Choosing N-representability conditions beyond P, Q and G: 9 electrons in 7 orbitals of SiCl at 2.45 Å

SiCl, with its nuclei 2.45 Å apart along z. We keep 9 electrons in 7 localized ROHF/cc-pVDZ orbitals of the doublet, and freeze the other 22. Filled in the mean field: 1 = s(Si), 2 = σ(Si–Cl), 3 = px(Cl), 4 = py(Cl). Half filled: 5 = px(Si). Empty: 6 = py(Si), 7 = σ*(Si–Cl).

H = Σ h_pq E_pq + ½ Σ (pq|rs)(E_pq E_rs − δ_qr E_ps), where E_pq = a_p†a_q + b_p†b_q, and a and b annihilate up and down electrons. Our bounds are for this finite model, defined by these rounded integrals, with h_pq = h_qp, (pq|rs) = (qp|rs) = (rs|pq) and all others zero. Repulsion integrals under 3 were replaced by their mean field. All energies are in millihartree.
h11 = −2591, h22 = −3527, h33 = −3214, h44 = −3205, h55 = −2287, h66 = −2322, h77 = −2590, h12 = −167, h17 = −267, h27 = 288, h35 = 85, h46 = 130
(11|11) = 428, (11|22) = 255, (11|33) = 191, (11|44) = 192, (11|55) = 372, (11|66) = 373, (11|77) = 342, (22|22) = 535, (22|33) = 433, (22|44) = 431, (22|55) = 254, (22|66) = 261, (22|77) = 358, (33|33) = 507, (33|44) = 448, (33|55) = 204, (33|66) = 206, (33|77) = 286, (44|44) = 498, (44|55) = 201, (44|66) = 213, (44|77) = 287, (55|55) = 365, (55|66) = 325, (55|77) = 309, (66|66) = 367, (66|77) = 313, (77|77) = 353
(12|12) = 12, (15|15) = 81, (16|16) = 80, (17|17) = 60, (23|23) = 37, (24|24) = 37, (25|25) = 5, (26|26) = 5, (27|27) = 77, (34|34) = 27, (35|35) = 11, (37|37) = 10, (46|46) = 17, (47|47) = 10, (56|56) = 20, (57|57) = 19, (67|67) = 20
(11|17) = −18, (11|27) = 64, (11|35) = 24, (11|46) = 29, (22|12) = 25, (22|17) = 60, (22|27) = −79, (22|35) = −18, (22|46) = −27, (33|12) = 10, (33|17) = 42, (33|27) = −97, (33|35) = −44, (33|46) = −46, (44|12) = 10, (44|17) = 42, (44|27) = −94, (44|35) = −35, (44|46) = −55, (55|12) = 6, (55|17) = 6, (55|27) = 48, (55|35) = 23, (55|46) = 21, (66|12) = 7, (66|17) = 9, (66|27) = 46, (66|35) = 17, (66|46) = 26, (77|12) = 14, (77|17) = 22, (77|27) = 13, (77|35) = 5, (77|46) = 5
(12|17) = 25, (12|27) = 7, (13|15) = 9, (13|57) = 3, (14|16) = 11, (14|67) = 3, (15|23) = 10, (15|37) = 4, (15|57) = 10, (16|24) = 10, (16|26) = 3, (16|47) = 5, (16|67) = 12, (17|27) = −4, (23|37) = −14, (23|57) = 9, (24|47) = −13, (24|67) = 10, (25|37) = 3, (25|57) = 8, (26|47) = 4, (26|67) = 8, (27|35) = 22, (27|46) = 28, (34|36) = −5, (34|45) = −4, (34|56) = 3, (35|46) = 11, (45|56) = 3

How cheaply can we bound the energy E of the lowest doublet to within 1? The variational 2-RDM (two-electron reduced density matrix) lower bound, or bootstrap, is a semidefinite program. Its unknowns are the one- and two-body moments (expectation values), and it minimizes ⟨H⟩ under conditions that the true state meets. The moments that it finds, the minimizer, need not be those of any state. They can be taken real, and averaged over spin rotations and the changes of orbitals' signs that leave H unchanged. For an open shell, averaging over rotations makes the program smaller but the bound weaker. We start with the sum rules ⟨N⟩ = 9, ⟨E_pq N⟩ = 9⟨E_pq⟩ and ⟨S²⟩ = ¾, and with ⟨O†O⟩ ≥ 0 for every O that removes two electrons (the P condition), adds two (Q) or moves one (G). At each step we try further conditions, going on to larger ones, up to a limit, if none gains much. We shortlist them by their results, and from that list keep the cheapest that meets the target, or else the cheapest that gains at least nine tenths as much as the best.

For orbital 1, say, α1 = a1†a1, β1 = b1†b1, α1′ = 1 − α1, n1 = E11, m1 = 2 − n1, q1 = n1 − 1, S1 is its spin, and z1, s1 and d1 project on zero, single and double occupation. A configuration lists the number of electrons in each orbital. The upper bound comes from a trial state, here the lowest doublet eigenvector, at −15881.57. Its main configurations, with their weights rounded down, are 2222100 95.6%, 0222120 1.6%, 2022102 0.59%, 2121111 0.49%, 0222102 0.44%, 2221110 0.33%. Numbers are computed in floating point unless they are called proved. Proved bounds are rounded outwards. Unproved energies and gains can be off by 1 in their last digit, as we round them so that they add up. Working uses the printed numbers, an expectation value given without working uses the unrounded moments, and a 0 may be a small number rounded.

Step 1. P, Q and G give −15888.43, which leaves a gap of 6.86. We show a few of the moments, rounded, in units of 10⁻⁴. We mostly pick ones that differ a lot from the trial state's, or that a test below depends on.
moment | meaning | trial state | minimizer
n6 | electrons in py(Si) | 462 | 1797
q5 | excess electrons in px(Si) | 28 | −972
s5 | px(Si) singly occupied | 9972 | 8934
z1 | s(Si) empty | 215 | 316
S1·S5 | spin correlation of s(Si) and px(Si) | −6 | 121
E72 | an electron from σ(Si–Cl) to σ*(Si–Cl) | 88 | 84
E71² | a pair from s(Si) to σ*(Si–Cl) | −1327 | −1863
Against the trial state, the minimizer changes the terms of H that move no electrons by +9.3. Among the others, it saves most on moving a pair from s(Si) to σ*(Si–Cl) (−3.2), then an electron from σ(Si–Cl) to σ*(Si–Cl) (−3.1), then a pair from s(Si) to px(Si) (−2.9).

To find the numbered tests, we scan thousands of simple inequalities at the minimizer, and pick a few that it breaks, favouring short ones with a large estimated gain.

Erdahl's T2 condition is ⟨O†O + OO†⟩ ≥ 0 for any sum O of products of a creator followed by two annihilators. The three-body terms cancel.
(1) This tests the amplitude for moving an electron from s(Si) to σ*(Si–Cl) with the T2 operators u = b1†a1b5, v = b1†a5b7 and w = b7†a1b5, writing (u,v) for ⟨u†v + vu†⟩.
(u,u) = ⟨α1β1′β5 + α1′β1β5′⟩ = ⟨½ m1 − z1 − ⅔ S1·S5⟩ = ½(662) − 316 − ⅔(121) ≈ −66, which is already impossible
(v,v) = ⟨β1′α5β7 + β1α5′β7′⟩ = ⟨½ − ¼ m1 − ½ q5 − ¼ n7 + ¼ m1q5 + ¼ m1n7 + ¼ q5n7 + ⅓ S1·S5 − ⅓ S1·S7 − ⅓ S5·S7⟩ = 5000 − ¼(662) − ½(−972) − ¼(461) + ¼(75) + ¼(701) + ¼(27) + ⅓(121) − ⅓(5) − ⅓(−85) = 5473
(w,w) = ⟨α1β5β7′ + α1′β5′β7⟩ = ⟨½ − ¼ m1 + ½ q5 − ¼ n7 − ¼ m1q5 + ¼ m1n7 − ¼ q5n7 − ⅓ S1·S5 + ⅓ S1·S7 − ⅓ S5·S7⟩ = 5000 − ¼(662) + ½(−972) − ¼(461) − ¼(75) + ¼(701) − ¼(27) − ⅓(121) + ⅓(5) − ⅓(−85) ≈ 4373
(u,v) = ⟨a5†b7†b5a1⟩ = ⟨⅙ E71 + ⅙ E71q5 + ⅓ E51E75⟩ = ⅙(237) + ⅙(173) + ⅓(−828) ≈ −208
(u,w) = ⟨b7†b1α1′ − b7†b1β5⟩ = ⟨−⅙ E71 + ½ E71m1 − ⅙ E71q5 + ⅙ E51E75⟩ = −⅙(237) + ½(−34) − ⅙(173) + ⅙(−828) ≈ −223
(v,w) = 0
For O = 17u + v + w, (O,O) = 289(−66) + 5473 + 4373 + 34(−208) + 34(−223) + 2(0) = −23882, which is impossible. The trial state gives 7616. Mixing in 23882/31498 ≈ 76% of the trial state would repair it, so alone it can close at most that much of the gap.

(2) The spin of px(Si) can couple to s(Si) only while that holds one electron, and S1·S5 is −¾ in a singlet and ¼ in a triplet. So S1·S5 ≤ ¼ s1.
⟨¼ s1 − S1·S5⟩ = ¼(29) − 121 ≈ −114, which is impossible. The trial state gives 13.2.

T1 is like T2, but for products of three annihilators. Braces limit O to some orbitals. Three sets in braces give the orbitals for each of O's three factors. Doublet or quartet limits O to that spin.
A condition's cost is its number of Lagrange multipliers: one for an equation or inequality, and r(r + 1)/2 for each spin block with r rows, which makes 3724 for P, Q and G. Its least eigenvalue is that of its matrix at the current minimizer, in the moments' units, with a row for each distinct product of operators. Its gain is the rise in the bound when we add it and solve again.
To search for good orbitals for a type of condition, we estimate the gains of many choices, solve with up to three of the most promising, and list the best. Other candidates may just take the orbitals of a numbered test. In all we solve with 14 conditions, and list 8.
condition | cost | least eigenvalue | gain
(1) alone | 1 | – | 0.99
(2) alone | 1 | – | 0.56
(2) for every choice of orbitals | 42 | – | 0.60
quartet T2 on {1,2,7} | 45 | −39 | 0.79
T1 on {1,2}{5,7}{1,2,5} | 115 | −101 | 0.82
T2 on {1,7}†{1,7}{3,5} | 172 | −194 | 1.44
(1) for every choice of orbitals | 210 | – | 1.00
T1 on {1,2,6,7} | 220 | −120 | 1.45
We keep T2 on {1,7}†{1,7}{3,5}, and the gap falls to 5.42.

Step 2.
moment | meaning | trial state | minimizer
q5 | excess electrons in px(Si) | 28 | −1706
s5 | px(Si) singly occupied | 9972 | 8184
m1n7 | holes in s(Si) times electrons in σ*(Si–Cl) | 229 | 630
n6n7 | electrons in py(Si) times electrons in σ*(Si–Cl) | 76 | 550
E51² | a pair from s(Si) to px(Si) | 0 | −604

(3) An orbital that is empty or doubly occupied acts as a spin ½ (Anderson's pseudospin), which adding a pair flips. W = ¼[(n6 − 1)(n7 − 1) + (E67² + E76²)] is a product of the pseudospins of py(Si) and σ*(Si–Cl). It is ¼ or −¾ if neither is singly occupied, and otherwise 0. So W ≤ ¼(1 − s6).
⟨¼(1 − s6) − W⟩ = ⟨¼ n7 + ½ d6 − ¼ n6n7 − ½ E76²⟩ = ¼(436) + ½(142) − ¼(550) − ½(199) = −57, which is impossible. The trial state gives 57. So alone it can close at most 57/114 ≈ 50% of the gap.

(4) An odd number of electrons in s(Si), σ(Si–Cl) and σ*(Si–Cl) leaves a net spin. With Y = m1 + m2 − n7 − 1 and T = S1 + S2 + S7, Y + 2Tz is odd, so its square is at least 1, and averaging over rotations gives 3Y² + 4T² ≥ 3.
⟨Y²⟩ = ⟨1 − m1 − m2 + 3 n7 + 2 z1 + 2 z2 + 2 d7 + 2 m1m2 − 2 m1n7 − 2 m2n7⟩ = 10000 − 608 − 308 + 3(436) + 2(287) + 2(79) + 2(178) + 2(227) − 2(630) − 2(538) = 9598
⟨T²⟩ = ⟨¾ s1 + ¾ s2 + ¾ s7 + 2 S1·S2 + 2 S1·S7 + 2 S2·S7⟩ = ¾(34) + ¾(150) + ¾(81) + 2(−24) + 2(5) + 2(−42) ≈ 77
⟨3Y² + 4T² − 3⟩ = 3(9598) + 4(77) − 30000 = −898, which is impossible. The trial state gives 149.

We can ask that a few orbitals have a positive reduced density matrix, with only the electron numbers and spins that the other orbitals can complete. Its higher moments are new unknowns, shared with any other condition on those orbitals. A density matrix has a row for each allowed state. Higher moments are chosen to make the least eigenvalue as large as possible, even where kept conditions share them.
We solve with 16 conditions, and list 8.
condition | cost | least eigenvalue | gain
(4) alone | 1 | – | 0.16
(3) alone | 1 | – | 0.07
density matrix of {6,7} | 15 | −28 | 0.07
T1 on {1,2,7} | 37 | −51 | 0.54
quartet T2 on {1,2,7} | 45 | −33 | 0.57
T1 on {1,2,6,7} | 220 | −99 | 1.12
quartet T2 on {1,2,6,7} | 300 | −47 | 0.79
T2 on {1,7}†{1,2}{1,6,7} | 308 | −82 | 0.85
We keep T1 on {1,2,6,7}, and the gap falls to 4.30.

Step 3.
moment | meaning | trial state | minimizer
q5 | excess electrons in px(Si) | 28 | −2347
s5 | px(Si) singly occupied | 9972 | 7409
z1 | s(Si) empty | 215 | 278
S1·S6 | spin correlation of s(Si) and py(Si) | −3 | 40
E51² | a pair from s(Si) to px(Si) | 0 | −853

(5) W = S1·S2 − 3 S1·S6 vanishes unless s(Si) has an unpaired electron. If only orbital 2 has one too, W ≥ −¾, and if only 6 has, W ≥ −¾. If both have, W is −½ in the quartet and ½ ± ½√13 in the doublets. So, rounding down, W ≥ −(11/8) s1.
⟨(11/8) s1 + S1·S2 − 3 S1·S6⟩ = (11/8)(28) + (−20) − 3(40) = −101.5, which is impossible. The trial state gives 42.

T2′ extends T2 by letting each of its two squares add its own single annihilators, on any of the same orbitals, to O.
We solve with 26 conditions, and list 12. From a long list like this one we also drop some at random, but never the best of all.
condition | cost | least eigenvalue | gain
(5) for every choice of orbitals | 210 | – | 0.08
T1 on {1,5,6,7} | 220 | −113 | 0.39
quartet T2 on {1,2,5,7} | 300 | −56 | 0.51
T2 on {1,7}†{1,7}{2,6,7} | 308 | −66 | 0.50
T2 on {1,7}†{1,2}{1,6,7} | 308 | −63 | 0.49
T1 on {1,5,7}{1,5,7}{2,5,6,7} | 379 | −113 | 0.47
T2′ on {1,2,7} | 606 | −38 | 0.48
T1 on {1,2,5,6,7} | 875 | −124 | 0.94
density matrices of {1,2,5,7} and {1,5,6,7} | 1694 | −3.6 | 2.73
T2′ on {1,2,4,7}†{1,7}{1,2,6,7} | 1921 | −82 | 0.76
T1 on {1,2,5,6,7}{1,2,5,6,7}{2,4,5,6,7} | 2355 | −126 | 1.26
T1 on {1,2,4,5,6,7} | 2695 | −127 | 1.27
We keep the density matrices of {1,2,5,7} and {1,5,6,7}, and the gap falls to 1.57.

Step 4.
moment | meaning | trial state | minimizer
q5 | excess electrons in px(Si) | 28 | −280
s5 | px(Si) singly occupied | 9972 | 9705
m3q5 | holes in px(Cl) times excess electrons in px(Si) | 28 | 26
S4·S5 | spin correlation of py(Cl) and px(Si) | −20 | −83
E72 | an electron from σ(Si–Cl) to σ*(Si–Cl) | 88 | 78
Against the trial state, the minimizer changes the terms of H that move no electrons by +3.40. Among the others, it saves most on moving an electron from σ(Si–Cl) to σ*(Si–Cl) (−0.94), then an electron from py(Cl) to py(Si) (−0.72), then a pair from s(Si) to px(Si) (−0.68).

(6) X = m3 − q5, or 3 less the electrons in px(Cl) and px(Si), takes integer values, so X² ≥ X.
⟨X⟩ = ⟨m3 − q5⟩ = 59 − (−280) = 339
⟨X²⟩ = ⟨1 + m3 + 2 z3 − s5 − 2 m3q5⟩ = 10000 + 59 + 2(4) − 9705 − 2(26) = 310
⟨½X(X − 1)⟩ = ½(310) − ½(339) = −14.5, which is impossible. The trial state gives 1.

(7) While py(Cl) holds one electron, the other orbitals have spin 0 or 1, to make ½ in all. Then S4·S = ½(S² + S4² − (S − S4)²) is ¾ or −¼. So S4·S ≥ −¼ s4.
⟨S4·S⟩ = ⟨¾ s4 + S1·S4 + S2·S4 + S3·S4 + S4·S5 + S4·S6 + S4·S7⟩ = ¾(127) + (−10) + (−8) + (−1) + (−83) + (−59) + (−4) ≈ −70
⟨¼ s4 + S4·S⟩ = ¼(127) + (−70) ≈ −38, which is impossible. The trial state gives 11.7. So alone it can close at most 38/49.7 ≈ 76% of the gap.

We solve with 21 conditions, and list 12.
condition | cost | least eigenvalue | gain
(7) alone | 1 | – | 0.06
(7) for every choice of orbitals | 7 | – | 0.06
density matrix of {3,5} | 15 | −1.9 | 0.02
(6) for every choice of orbitals | 21 | – | 0.02
density matrices of {1,2,3}, {2,6,7}, {3,4,5} and {4,5,6} | 416 | −1.5 | 0.25
quartet T2 on {1,2,6}†{1,2,4,5}{2,4,5,7} | 465 | −3.8 | 0.01
quartet T2 on {1,2,4,6,7} | 1275 | −6.4 | 0.04
quartet T2 on {1,2,3,4,5,7} | 4095 | −6.9 | 0.13
quartet T2 on {1,2,3,4,7}†{1,3,4,5,6,7}{2,3,4,5,6,7} | 5565 | −8.7 | 0.13
T2′ on {1,2,4,6,7}†{1,2,4,6}{1,2,4,6,7} | 9790 | −28 | 0.38
T2′ on {1,2,4,6,7} | 10455 | −29 | 0.40
quartet T2 | 10878 | −11 | 0.34
We keep T2′ on {1,2,4,6,7}†{1,2,4,6}{1,2,4,6,7}, and the gap falls to 1.19.

Step 5.
moment | meaning | trial state | minimizer
n6 | electrons in py(Si) | 462 | 958
q5 | excess electrons in px(Si) | 28 | −414
s5 | px(Si) singly occupied | 9972 | 9564
E72 | an electron from σ(Si–Cl) to σ*(Si–Cl) | 88 | 84
E51² | a pair from s(Si) to px(Si) | 0 | −120

condition | cost | least eigenvalue | gain
all of T1 | 6958 | −15 | 0.07
T2′ on {1,2,4,6,7} | 10455 | −0.98 | 0.02
quartet T2 | 10878 | −6.7 | 0.14
T2 on {1,2,3,5,6,7}†{1,2,5,6,7}{1,3,4,5,6,7} | 42240 | −20 | 0.27
The last addition has cut the gain of T2′ on {1,2,4,6,7} from 0.40 to 0.02. We keep T2 on {1,2,3,5,6,7}†{1,2,5,6,7}{1,3,4,5,6,7}, and the gap falls to 0.92.

These five additions cost 54116, and meet the target. Leaving out each addition in turn would lose 0.00, 0.00, 0.45, 0.05 and 0.27. So T2′ on {1,2,4,6,7}†{1,2,4,6}{1,2,4,6,7}, the costliest that the target can spare, could now be dropped, which would save 9790 and leave a gap of 0.97. For comparison, P, Q and G would leave 3.41 with all of T1 at a cost of 6958, or 0.32 with all of T2′ at a cost of 74781.

For the member of the multiplet with Sz = S, which S₊ annihilates, instead of the average over rotations, P, Q and G alone would cost 10675 and leave an energy gap of 2.78.

For the conditions that we kept, the Lagrange multipliers write H as a constant plus terms with nonnegative expectation values (a sum-of-squares certificate, too long to print). Rounding them and the trial state, checking in exact arithmetic and rounding the result outwards proves −15882.50 ≤ E ≤ −15881.56.
Evaluating the certificate in the trial state shows where the remaining gap is, rounded so as to add up: 0.19 in Q, 0.22 in G, 0.21 in the density matrices of {1,2,5,7} and {1,5,6,7}, 0.07 in T2′ on {1,2,4,6,7}†{1,2,4,6}{1,2,4,6,7} and 0.23 in T2 on {1,2,3,5,6,7}†{1,2,5,6,7}{1,3,4,5,6,7}. The other conditions have under 0.01 each.